Testing the harmonic approximation for a quartic single well

A particle on the line has H = −d²/dx² + V with V = x⁴/4 − x³ (ħ²/2m = 1). E₀ is its lowest energy. Let C be the estimate of E₀ from the harmonic approximation at the minimum of V. Prove or refute the claim E₀ ≥ C.

Bounds are rounded outwards (lower ones down, upper ones up), and in the proof C is rounded towards E₀. Gaps and percentages come from the rounded numbers as printed.

V has its least value −27/4 at x = 3, where its second derivative in x is 9. So C = −27/4 + √(9/2) = 3√2/2 − 27/4 > −4.629.

Take ψ = φ = e^(−(x − 11/4)²), so that ψ′/φ = 11/2 − 2x. Averaging over the normalized φ², x is Gaussian with mean 11/4 and variance 1/4, so ⟨x⟩ = 11/4, ⟨x²⟩ = 125/16, ⟨x³⟩ = 1463/64 and ⟨x⁴⟩ = 17593/256. Then
  kinetic = ⟨4x² − 22x + 121/4⟩ = 125/4 − 121/2 + 121/4 = 1
  potential = ⟨x⁴/4 − x³⟩ = 17593/1024 − 1463/64 = −5815/1024
and E₀ ≤ 1 − 5815/1024 = −4791/1024 < −4.678. That is less than C, so the claim is false.

A valid lower bound. For real W(x), integrating ‖ψ′ + Wψ‖² by parts gives H = A†A + U, with A = d/dx + W and U = V + W′ − W². As A†A ≥ 0, E₀ ≥ inf U, and a number lies under U if the difference can be written with no negative term. With W = bx² + a, U = (1/4 − b²)x⁴ − x³ − 2abx² + 2bx − a², and inf U is largest near a = −2.26 and b = 0.276. For W = 4x²/15 − 67/30,
  W′ = 8x/15 and W² = 16x⁴/225 − 268x²/225 + 4489/900
  U = 161x⁴/900 − x³ + 268x²/225 + 8x/15 − 4489/900
  U + 233/45 = (x − 3)²[(161/900)(x + 33/161)² + 197/14490] ≥ 0
so E₀ ≥ −233/45 > −5.178.

So −5.178 ≤ E₀ ≤ −4.678, a gap of 25% of the zero-point energy (2.02). Numerically (uncertified) E₀ ≈ −4.7321. On the same scale the lower bound misses it by 22%, and the upper by 2.7%. C ≈ −4.6287 lies above the numerical E₀ by 5.1% of that scale.